Building Bazley's bound for ¹A₁g, ³E₁u and ¹E₂g in H₆⁴⁺ (regular hexagon, R = 3 bohr)

Two electrons move in the continuum around fixed nuclei: H(1), H(2), H(3), H(4), H(5) and H(6) go round a regular hexagon of side R, where R = 3. In atomic units Ĥ = h₁ + h₂ + 1/r₁₂, with h = −∇²/2 − 1/r_H(1) − 1/r_H(2) − 1/r_H(3) − 1/r_H(4) − 1/r_H(5) − 1/r_H(6). Energies omit the nuclear repulsion, 6·1/3 + 6·1/5.196 + 3·1/6 ≈ 3.655. The point group is D6h, with H(1) at (3.00, 0, 0) and the others placed by symmetry. In each of the sectors ¹A₁g (totally symmetric), ³E₁u (transforming like x) and ¹E₂g (transforming like x² − y²), the levels are E₀ ≤ E₁ ≤ …, with each multiplet counted once. Which configurations carry the lower bound on E₀?

Bounds are rounded outwards (lower ones down, upper ones up), and M's diagonal is rounded up with a margin. Gaps and percentages come from the printed numbers.

The states of h below −0.79 are counted by the eigenvalues above 1 of its Birman–Schwinger kernel. Expanding that in 1224 Sturmians, with a bound on the rest, shows that eigenvalue number 26 is at most 0.992, so there are only 25: 4×a₁g + 3×e₁u + 3×e₂g + b₁u + 3×a₂u + e₁g + b₂u + e₂u. Gaussian orbitals |i⟩ approximate those. Bounds on their residuals prove h ≥ Σ eᵢ|i⟩⟨i| − 0.79(1 − P), where P projects on all 25. These are the main ones used below, with their radius about the centre of charge and their e:

orbital | √⟨r²⟩ | e
1a₁g | 2.78 | −1.9090
1e₁u | 3.05 | −1.7879
1e₂g | 3.27 | −1.5880
1b₁u | 3.41 | −1.4346
2a₁g | 2.9 | −1.3363
1a₂u | 3.1 | −1.3114
1e₁g | 3.7 | −1.1301
3a₁g | 4.2 | −1.0429
2e₁u | 4.2 | −1.0359
4a₁g | 5.3 | −0.8482

Without repulsion a configuration has its bare energy, the sum of its e. A state with an electron outside P is only known to lie above −1.9090 − 0.79 = −2.6990, a ceiling on every bound from these orbitals. Bazley's projection restores part of the repulsion: by Cauchy–Schwarz, 1/r₁₂ is at least the operator that is (Q r₁₂ Q)⁻¹ on a set Q of configurations and 0 elsewhere, so that replacement lowers every level. A bound is set either by an eigenvalue of the matrix inside Q or by something left outside. Q starts from the lowest configuration. Each later step adds the lowest one outside if that holds the bound down, and otherwise the one that gains most at that step. The first few give a certificate: with their bare energies D on a diagonal and a rounded matrix M ≥ Q r₁₂ Q, completing squares in D + M⁻¹ − x leaves as many negative ones as there are eigenvalues below x. That is done with the exact M⁻¹ and shown rounded, without terms under 0.0005, and rounding M and x can leave it a little below the table's row for the same configurations. The conclusions use each table's last row, and not these short certificates.

¹A₁g has 4·5/2 (a₁g⊗a₁g) + 3·4/2 (e₁u⊗e₁u) + 3·4/2 (e₂g⊗e₂g) + 1·2/2 (b₁u⊗b₁u) + 3·4/2 (a₂u⊗a₂u) + 1·2/2 (e₁g⊗e₁g) + 1·2/2 (b₂u⊗b₂u) + 1·2/2 (e₂u⊗e₂u) = 32 configurations. From above, 128 correlated Gaussians give −3.5348, which leaves 0.2832 to recover from bare (1a₁g)².

added to Q | its bare energy | bound set by | E₀ ≥ | recovered
(1a₁g)² | −1.9090 − 1.9090 = −3.8180 | (1e₁u)² | −3.5758 | 85.5%
(1e₁u)² | −1.7879 − 1.7879 = −3.5758 | Q's matrix | −3.5458 | 96.1%
1a₁g 2a₁g | −1.9090 − 1.3363 = −3.2453 | Q's matrix | −3.5413 | 97.7%
1a₁g 3a₁g | −1.9090 − 1.0429 = −2.9519 | Q's matrix | −3.5400 | 98.2%
(1a₂u)² | −1.3114 − 1.3114 = −2.6228 | Q's matrix | −3.5396 | 98.3%
(2a₁g)² | −1.3363 − 1.3363 = −2.6726 | Q's matrix | −3.5391 | 98.5%
(1e₂g)² | −1.5880 − 1.5880 = −3.1760 | Q's matrix | −3.5390 | 98.5%
all 32 |  | Q's matrix | −3.5384 | 98.7%

For the first three, with x = −3.543:

rows of M | rows of M⁻¹, to four decimals | diagonal of D + M⁻¹ − x
3.63  −1.26  0.65 | 0.3158  0.0970  −0.0372 | 0.0408
−1.26  3.82  −0.74 | 0.0970  0.3024  0.0448 | 0.2696
0.65  −0.74  3.59 | −0.0372  0.0448  0.2945 | 0.5922

The quadratic form is about 0.592(v₃ − 0.063v₁ + 0.076v₂)² + 0.266(v₂ + 0.375v₁)² + 0.0011v₁². Outside Q nothing is below (1e₂g)² at −3.1760, so E₀ ≥ −3.543, against the table's −3.5413.

³E₁u has 4·3 (a₁g⊗e₁u) + 3·3 (e₁u⊗e₂g) + 3·1 (e₂g⊗b₁u) + 3·1 (e₂g⊗b₂u) + 3·1 (a₂u⊗e₁g) + 1·1 (e₁g⊗e₂u) = 31 configurations. From above, 128 correlated Gaussians give −3.4722, which leaves 0.2247 to recover from bare 1a₁g 1e₁u.

added to Q | its bare energy | bound set by | E₀ ≥ | recovered
1a₁g 1e₁u | −1.9090 − 1.7879 = −3.6969 | Q's matrix | −3.4839 | 94.8%
1e₁u 2a₁g | −1.7879 − 1.3363 = −3.1242 | Q's matrix | −3.4797 | 96.7%
1e₁u 1e₂g | −1.7879 − 1.5880 = −3.3759 | Q's matrix | −3.4776 | 97.6%
1a₁g 2e₁u | −1.9090 − 1.0359 = −2.9449 | Q's matrix | −3.4762 | 98.2%
1e₁u 3a₁g | −1.7879 − 1.0429 = −2.8308 | Q's matrix | −3.4759 | 98.4%
2a₁g 2e₁u | −1.3363 − 1.0359 = −2.3722 | Q's matrix | −3.4756 | 98.5%
1a₂u 1e₁g | −1.3114 − 1.1301 = −2.4415 | Q's matrix | −3.4754 | 98.6%
all 31 |  | Q's matrix | −3.4749 | 98.8%

For the first three, with x = −3.479:

rows of M | rows of M⁻¹, to four decimals | diagonal of D + M⁻¹ − x
4.70  −0.78  −0.82 | 0.2266  0.0401  0.0414 | 0.0087
−0.78  4.08  0.32 | 0.0401  0.2537  −0.0116 | 0.6085
−0.82  0.32  4.18 | 0.0414  −0.0116  0.2482 | 0.3513

The quadratic form is about 0.608(v₂ + 0.066v₁ − 0.019v₃)² + 0.351(v₃ + 0.120v₁)² + 0.0010v₁². Outside Q nothing is below 1e₂g 1b₁u at −3.0226, so E₀ ≥ −3.479, against the table's −3.4776.

¹E₂g has 4·3 (a₁g⊗e₂g) + 3·4/2 (e₁u⊗e₁u) + 3·1 (e₁u⊗b₁u) + 3·1 (e₁u⊗b₂u) + 3·4/2 (e₂g⊗e₂g) + 3·1 (a₂u⊗e₂u) + 1·2/2 (e₁g⊗e₁g) + 1·2/2 (e₂u⊗e₂u) = 35 configurations. From above, 128 correlated Gaussians give −3.3463, which leaves 0.2295 to recover from bare (1e₁u)².

added to Q | its bare energy | bound set by | E₀ ≥ | recovered
(1e₁u)² | −1.7879 − 1.7879 = −3.5758 | 1a₁g 1e₂g | −3.4970 | 34.3%
1a₁g 1e₂g | −1.9090 − 1.5880 = −3.4970 | Q's matrix | −3.3553 | 96.1%
1e₁u 2e₁u | −1.7879 − 1.0359 = −2.8238 | Q's matrix | −3.3520 | 97.5%
1e₂g 2a₁g | −1.5880 − 1.3363 = −2.9243 | Q's matrix | −3.3500 | 98.4%
1e₂g 4a₁g | −1.5880 − 0.8482 = −2.4362 | Q's matrix | −3.3499 | 98.4%
(1e₁g)² | −1.1301 − 1.1301 = −2.2602 | Q's matrix | −3.3497 | 98.5%
(2e₁u)² | −1.0359 − 1.0359 = −2.0718 | Q's matrix | −3.3496 | 98.6%
all 35 |  | Q's matrix | −3.3492 | 98.7%

For the first three, with x = −3.353:

rows of M | rows of M⁻¹, to four decimals | diagonal of D + M⁻¹ − x
3.97  −1.36  −0.67 | 0.2924  0.1008  0.0352 | 0.0696
−1.36  3.84  0.30 | 0.1008  0.2965  −0.0045 | 0.1525
−0.67  0.30  4.71 | 0.0352  −0.0045  0.2176 | 0.7468

The quadratic form is about 0.747(v₃ + 0.047v₁ − 0.006v₂)² + 0.152(v₂ + 0.663v₁)² + 0.0010v₁². Outside Q nothing is below 1e₁u 1b₁u at −3.2225, so E₀ ≥ −3.353, against the table's −3.3520. Ignoring everything outside Q, (1e₁u)² alone, with its own ⟨r₁₂⟩, would give the false −3.5758 + 1/3.962 ≈ −3.323. Using only M's diagonal would give −3.324, which is 0.0223 above the upper bound.

Taking out of the full Q every configuration with an orbital of one symmetry lowers the bounds by:

orbitals | ¹A₁g | ³E₁u | ¹E₂g
a₁g | 0.2796 (to bare (1a₁g)²) | 0.2220 (to bare 1a₁g 1e₁u) | 0.1478 (to bare 1a₁g 1e₂g)
e₁u | 0.0374 (to bare (1e₁u)²) | 0.2220 (to bare 1a₁g 1e₁u) | 0.2266 (to bare (1e₁u)²)
e₂g | 0.0002 | 0.0024 | 0.1478 (to bare 1a₁g 1e₂g)
a₂u | 0.0007 | 0.0002 | under 0.0001
e₁g | under 0.0001 | 0.0002 | 0.0002
b₁u | under 0.0001 | 0.0001 | 0.0002
b₂u | under 0.0001 | 0.0001 | 0.0001
e₂u | under 0.0001 | under 0.0001 | under 0.0001

The full bounds took 28 s. In the vector that attains each (uncertified), the slack comes from the projected repulsion and from replacing h by e. Those two parts reach from the unrounded bound up to that vector's own true energy, and so need not add up to the gap to the Gaussians' upper bound. That gap is also given relative to the ionization energy (the ion's ground energy, from a separate trial function, less this level's upper bound: −1.908 + 3.534 = 1.626 for ¹A₁g, −1.908 + 3.472 = 1.564 for ³E₁u, −1.908 + 3.346 = 1.438 for ¹E₂g).

sector | leading weights | true − projected repulsion | ⟨h₁ + h₂⟩ − bare | gap
¹A₁g | (1a₁g)² 0.852, (1e₁u)² 0.137, 1a₁g 2a₁g 0.0086 | 0.2437 − 0.2403 = 0.0034 | 0.0012 | 0.0036 (0.22%)
³E₁u | 1a₁g 1e₁u 0.978, 1e₁u 1e₂g 0.015, 1e₁u 2a₁g 0.0048 | 0.2148 − 0.2132 = 0.0016 | 0.0013 | 0.0027 (0.17%)
¹E₂g | (1e₁u)² 0.691, 1a₁g 1e₂g 0.304, 1e₂g 2a₁g 0.0020 | 0.2015 − 0.1998 = 0.0017 | 0.0014 | 0.0029 (0.20%)